Cutting a truncated tetrahedron into fragments: lower bounds in the Hubbard model

The 12 sites have one orbital each, and the 18 bonds are 1–2–…–12, 1–3, 1–10, 2–7, 4–12, 5–12, 6–8 and 9–11. The Hamiltonian is H = −t Σ hᵢⱼ + U Σ nᵢ↑nᵢ↓, where hᵢⱼ = Σσ (c†ᵢσ cⱼσ + h.c.) hops along a bond. Here t = −1 and U = 8, so energies are in units of |t|.

We bound E₀, the lowest energy of this finite lattice model with 11 electrons, using interacting pieces of at most six sites.

Bounds are rounded outwards (lower ones down, upper ones up, after a tiny safety margin that can shift even round values), unless marked “about”. Gaps and percentages come from the printed numbers.

From above, the best determinant found gives −5.052 and a Lanczos vector of spin 1/2 over 731,808 determinants gives E₀ ≤ −6.742, with a hopping energy of −10.3. For a lower bound, put xᵢ = nᵢ − 1 and qᵢ = xᵢ²/2. Since Σxᵢ = −1, the on-site terms equal 8Σqᵢ − 4, and any multiple μ(Σxᵢ + 1) can be subtracted. If H is cut into pieces, E₀ is at least the sum of their lowest eigenvalues, each taken over all electron numbers N and spins S (Anderson's bound).

Start with the bonds. Each term is shared equally among those of the 18 pieces that contain it. Here μ = −4.2, which leaves a constant of 0.2. Like pieces share a row.

piece | how many | N, S | energy ≥
h₁₂ + (8/3)(q₁ + q₂) + 1.4(x₁ + x₂) | 18 | 2, 0 | −1.071

So E₀ ≥ 0.2 − 18×1.071 = −19.078.

The next table tunes the shares, then adds a free-electron piece that spans the whole graph (its minimum is −Σ|one-electron levels|), and then lets overlapping pieces trade terms Sᵢ·Sⱼ, xᵢxⱼ and longer hops that cancel in the sum. Each entry has its own tuned μ.

pieces | how many | sites in each | equal | tuned | free piece | trades | gap/hopping energy | seconds
bonds | 18 | 2 | −19.06 | −19.06 | −14.18 | −14.18 | 72% | 0.2
stars (a site and its neighbours) | 12 | 4 | −10.12 | −8.93 | −8.93 | −8.92 | 21% | 0.4
connected triples | 28 | 3 | −12.46 | −10.64 | −10.64 | −10.50 | 36% | 0.3
connected sets of four | 48 | 4 | −11.99 | −8.93 | −8.93 | −8.85 | 20% | 1.3
bonds with all their neighbours | 18 | 5–6 | −9.28 | −8.30 | −8.30 | −8.18 | 14% | 10

For the bonds with all their neighbours, the three steps remove 39%, 0% and 5% of the equal shares' gap. Without the free piece, the tuned bonds do worse than simply dropping U, which gives about −17.00.

Here is a whole certificate on the bonds with all their neighbours, with the shares from the column “tuned” rounded. Here μ = −1.95, which leaves a constant of −2.05. Copies are images under the symmetries of H. A piece's slack is its mean in the symmetry-averaged trial state less its bound.

piece | copies | N, S | energy ≥ | slack
0.14(h₁₂ + h₅,₁₂) + 0.43(h₁₃ + h₂₃ + h₄₅ + h₄,₁₂) + h₃₄ + 0.87(q₁ + q₂ + q₅ + q₁₂) + 6.24(q₃ + q₄) + 0.22(x₁ + x₂ + x₅ + x₁₂) + 1.51(x₃ + x₄) | 6 | 6, 0 | −1.056 | 0.271
0.01(q₂ + q₃) | 12 | 2, 0 or 2, 1 | −0.001 | 0.003

So E₀ ≥ −2.05 − 6×1.056 − 12×0.001 = −8.398. The slacks of all copies add up to 1.662, which is this certificate's gap up to rounding, and 98% of that lies in the piece on {1, 2, 3, 4, 5, 12} and its images. The best entry in the table of all the cuts gives −8.18 ≤ E₀ ≤ −6.742.